Two electrons and a repulsive charge in a hard sphere of radius 1

In atomic units two electrons have H = −½∇₁² − ½∇₂² + 1/r₁ + 1/r₂ + 1/r₁₂, in the continuum ball r < 1, with ψ = 0 at its wall. Enclose E, the lowest ³S level.

Bounds are rounded outwards (lower ones, floors and orbital energies down, and upper ones and Ritz values up). Gaps and differences come from the printed numbers.

Inside the ball 1/r₁₂ ≥ 0.5, which leaves independent electrons. Their orbitals, bounded by local energies and named as in hydrogen, put floors under the first levels. The last column is an estimate from above, from the largest basis below.
level | orbitals | their energies | floor | Ritz value
1 | 1s 2s | 7.27, 22.79 | 30.56 | 31.53
2 | 2p 3p | 11.92, 32.17 | 44.59 | 45.66
3 | 1s 3s | 7.27, 47.89 | 55.66 | 56.78
4 | 3d 4d | 18.23, 43.38 | 62.11 | 63.17
Given a floor ρ under level 2, Temple's inequality is E ≥ ⟨H⟩ − variance/(ρ − ⟨H⟩) for ⟨H⟩ < ρ. Lehmann's method optimizes it, and can use any later floor that exceeds the previous level's Ritz value, as at levels 2, 3 and 4.

Let x₁, x₂ and x₁₂ be the distances in units of the radius. Trial functions are (1 − x₁)(1 − x₂) times a polynomial Q in them.
Q = x₁ − x₂ has, in the unit ball, ⟨−½∇₁²⟩ = 13, ⟨1/x₁⟩ = 3 and ⟨1/x₁₂⟩ = 49/33. In H these count 2, 2 and 1 times, for both electrons. So ⟨H⟩ ≈ 26.000 + 6.000 + 1.485, and E ≤ 33.49. With variance 278.7, Temple subtracts 278.7/11.11: E ≥ 8.3, which is weaker than level 1's floor.
Q = (x₁ − x₂) + (x₁² − x₂²) − (x₁x₁₂ − x₂x₁₂) has ⟨−½∇₁²⟩ = 62517/4793, ⟨1/x₁⟩ = 13307/4793 and ⟨1/x₁₂⟩ = 7595/4793. So ⟨H⟩ ≈ 26.087 + 5.553 + 1.585, and E ≤ 33.23. With variance 196.8, Temple subtracts 196.8/11.37: E ≥ 15.9, which is weaker than level 1's floor.
Q = −5(x₁ − x₂) + 23(x₁² − x₂²) + 2(x₁x₁₂ − x₂x₁₂) − 17(x₁³ − x₂³) + 9(x₁²x₂ − x₁x₂²) − (x₁²x₁₂ − x₂²x₁₂) has ⟨−½∇₁²⟩ ≈ 12.4136, ⟨1/x₁⟩ ≈ 2.64951 and ⟨1/x₁₂⟩ ≈ 1.45113. So ⟨H⟩ ≈ 24.827 + 5.299 + 1.451, and E ≤ 31.58. With variance 10.33, Temple subtracts 10.33/13.01: E ≥ 30.78.

All Q up to a given degree, with gaps relative to ⟨1/r₁₂⟩ ≈ 1.44:
degree | functions | level whose floor is used | Lehmann lower | Ritz upper | relative gap | seconds, given the integrals
1 | 1 | 2 | 8 | 33.5 | 18 | 0.006
2 | 3 | 2 | 18 | 33.2 | 11 | 0.009
3 | 7 | 2 | 31.12 | 31.574 | 0.32 | 0.009
4 | 13 | 4 | 31.43 | 31.554 | 0.086 | 0.01
5 | 22 | 3 | 31.5261 | 31.52974 | 0.0025 | 0.01
7 | 50 | 4 | 31.529300 | 31.5293261 | 1.8e-5 | 0.02
9 | 95 | 4 | 31.529324162 | 31.5293242601 | 6.8e-8 | 0.02
11 | 161 | 3 | 31.5293242540 | 31.5293242557 | 1.2e-9 | 0.04
The first of these printed bounds to beat the floor 30.56 is at degree 3.

At degree 5, keeping only some powers of x₁₂, with the best Ritz value standing for E:
powers | functions | Lehmann | Ritz | E − Lehmann | Ritz − E
0 only | 9 | 31.514 | 31.543 | 0.015 | 0.014
0, 2, 4 | 14 | 31.5236 | 31.5308 | 0.0057 | 0.0015
0, 1 | 15 | 31.5260 | 31.52982 | 0.0033 | 5.0e-4

The best function's kinetic energy is 24.86, and the central charge contributes 5.225 (uncertified). As the radius varies:
radius | lower | upper
0.6 | 80.0912 | 80.0913
0.8 | 47.1692 | 47.1693
1 | 31.5293 | 31.5294
1.2 | 22.8168 | 22.8169